Effective mass along ∇x from the ground state's density, in a square lattice with plane group p4mm

In the infinite continuum, H = −∇² + (∇²√ρ)/√ρ has ground state √ρ, where

ρ = 1 − 0.4 C₁ + 0.4 C₂ + 0.4 C₃ − 0.3 C₄
C₁ = cos x + cos y
C₂ = cos x cos y
C₃ = cos 2x + cos 2y
C₄ = cos 2x cos y + cos x cos 2y

For small k along ∇x the lowest band is φ|k|². Bound φ = m/m*, which is also a mean-field condensate's superfluid fraction at this density.

Bounds are rounded outwards (lower ones down, upper ones up). Percentages come from the printed numbers.

For periodic u, the state √ρ exp(iκ(x + u)) has energy κ²J, where J = ⟨ρ|∇(x + u)|²⟩ is a mean over the cell. The best u is exact to order κ², so φ = min J. Subdivision and a term-by-term estimate prove 0.19 ≤ ρ ≤ 3.6, so φ ≥ 0.19. By Cauchy–Schwarz, any conserved current also gives a lower bound. A uniform one gives φ ≥ 1/⟨1/ρ⟩ ≥ 0.72, and straight streamlines (Leggett) the mean of each line's harmonic mean, φ ≥ 0.83. At fixed x, ρ averages to 1 − 0.4 cos x + 0.4 cos 2x, so the best u(x) gives the harmonic mean of that, φ ≤ 0.87.

Any u has a residual r = ∇·ρ∇(x + u), and correcting it would lower J by exactly ⟨r (−∇·ρ∇)⁻¹ r⟩. Replacing ρ there by its extremes puts the minimum between J − R/0.19 and J − R/3.6, where R = ⟨r (−∇²)⁻¹ r⟩. These 15 waves are needed, with −∇²f = tf:

wave | t | mean square
f₁ = sin x | 1 | 1/2
f₂ = sin x cos y | 2 | 1/4
f₃ = sin 2x | 4 | 1/2
f₄ = sin 2x cos y | 5 | 1/4
f₅ = sin x cos 2y | 5 | 1/4
f₆ = sin 2x cos 2y | 8 | 1/4
f₇ = sin 3x | 9 | 1/2
f₈ = sin 3x cos y | 10 | 1/4
f₉ = sin x cos 3y | 10 | 1/4
f₁₀ = sin 3x cos 2y | 13 | 1/4
f₁₁ = sin 2x cos 3y | 13 | 1/4
f₁₂ = sin 4x | 16 | 1/2
f₁₃ = sin 4x cos y | 17 | 1/4
f₁₄ = sin 3x cos 3y | 18 | 1/4
f₁₅ = sin 4x cos 2y | 20 | 1/4

∇x·∇C₁ = −f₁, ∇x·∇C₂ = −f₂, ∇x·∇C₃ = −2 f₃ and ∇x·∇C₄ = −2 f₄ − f₅. So u = 0 has r = 0.4 f₁ − 0.4 f₂ − 0.8 f₃ + 0.6 f₄ + 0.3 f₅ and R = 0.4²×(1/2)/1 + 0.4²×(1/4)/2 + 0.8²×(1/2)/4 + 0.6²×(1/4)/5 + 0.3²×(1/4)/5 ≈ 0.2025, giving −0.07 ≤ φ ≤ 0.95, which gains nothing from below. Next vary u in f₁, f₂, f₃ and f₄.

−∇·(C₁∇f₁) = f₂ + f₃
−∇·(C₂∇f₁) = f₄
−∇·(C₃∇f₁) = (1/2) f₁ + f₅ + (3/2) f₇
−∇·(C₄∇f₁) = (1/2) f₂ + f₆ + (3/2) f₈
−∇·(C₁∇f₂) = (1/2) f₁ + (3/2) f₄ + (3/2) f₅
−∇·(C₂∇f₂) = (1/2) f₃ + f₆
−∇·(C₃∇f₂) = 2 f₈ + 2 f₉
−∇·(C₄∇f₂) = (1/4) f₁ + (1/4) f₄ − (1/4) f₅ + (3/4) f₇ + (5/4) f₁₀ + (5/4) f₁₁
−∇·(C₁∇f₃) = f₁ + 4 f₄ + 3 f₇
−∇·(C₂∇f₃) = f₂ + 3 f₈
−∇·(C₃∇f₃) = 4 f₆ + 4 f₁₂
−∇·(C₄∇f₃) = f₅ + 3 f₁₀ + 4 f₁₃
−∇·(C₁∇f₄) = (3/2) f₂ + 2 f₃ + 3 f₆ + (7/2) f₈
−∇·(C₂∇f₄) = (1/2) f₁ + f₅ + (3/2) f₇ + 2 f₁₀
−∇·(C₃∇f₄) = (3/2) f₄ + (7/2) f₁₁ + (9/2) f₁₃
−∇·(C₄∇f₄) = (1/4) f₂ + (5/4) f₈ + (5/4) f₉ + 2 f₁₂ + (9/4) f₁₄ + (5/2) f₁₅

With coefficients c₁, c₂, c₃ and c₄, J = 1 − 0.4 c₁ + 0.2 c₂ + 0.8 c₃ − 0.3 c₄ + 0.6 c₁² − 0.275 c₁c₂ − 0.4 c₁c₃ + 0.2 c₁c₄ + 0.5 c₂² + 0.2 c₂c₃ − 0.3375 c₂c₄ + 2 c₃² − 0.8 c₃c₄ + 1.4 c₄². Near its minimum, u = 0.25 f₁ − 0.09 f₂ − 0.16 f₃ + 0.03 f₄ has J ≈ 0.870 and
r = 0.00525 f₁ + 0.00175 f₂ − 0.018 f₃ + 0.01525 f₄ + 0.09275 f₅ + 0.403 f₆ − 0.38025 f₇ + 0.42975 f₈ + 0.08325 f₉ − 0.20175 f₁₀ − 0.07575 f₁₁ + 0.274 f₁₂ − 0.246 f₁₃ + 0.02025 f₁₄ + 0.0225 f₁₅.
Then R ≈ 0.02254 (its largest parts being 36% from f₇, 23% from f₆ and 20% from f₈), so 0.75 ≤ φ ≤ 0.87. The best u has the symmetry of ∇x·∇ρ, and all such waves up to a cutoff give:

symmetrized waves in u | J ≤ | φ ≥ | φ ≤ | width/(1 − φ) | time
5 with t ≤ 5 | 0.87 | 0.74 | 0.87 | 86% | 5 ms
11 with t ≤ 13 | 0.853 | 0.836 | 0.852 | 11% | 0.9 ms
25 with t ≤ 32 | 0.8486 | 0.8469 | 0.8485 | 1.1% | 1 ms
56 with t ≤ 72 | 0.84812 | 0.84800 | 0.84811 | 0.072% | 1 ms
124 with t ≤ 157 | 0.8480823 | 0.8480802 | 0.8480822 | 0.0013% | 7 ms

So 1.1791309 ≤ m*/m ≤ 1.1791338. Second order in ρ − 1 gives 1 − 0.2025, which is provably too low, by about 33% of 1 − φ.

Changing the modulation gives:

ρ | second order | certified φ
1 − 0.2 C₁ + 0.2 C₂ + 0.2 C₃ − 0.15 C₄ | 0.949 | [0.959, 0.960]
1 + 0.4 C₂ + 0.4 C₃ − 0.3 C₄ | 0.878 | [0.865, 0.866]
1 − 0.4 C₁ + 0.4 C₃ − 0.3 C₄ | 0.818 | [0.843, 0.844]
1 − 0.4 C₁ + 0.4 C₂ + 0.4 C₃ | 0.820 | [0.841, 0.842]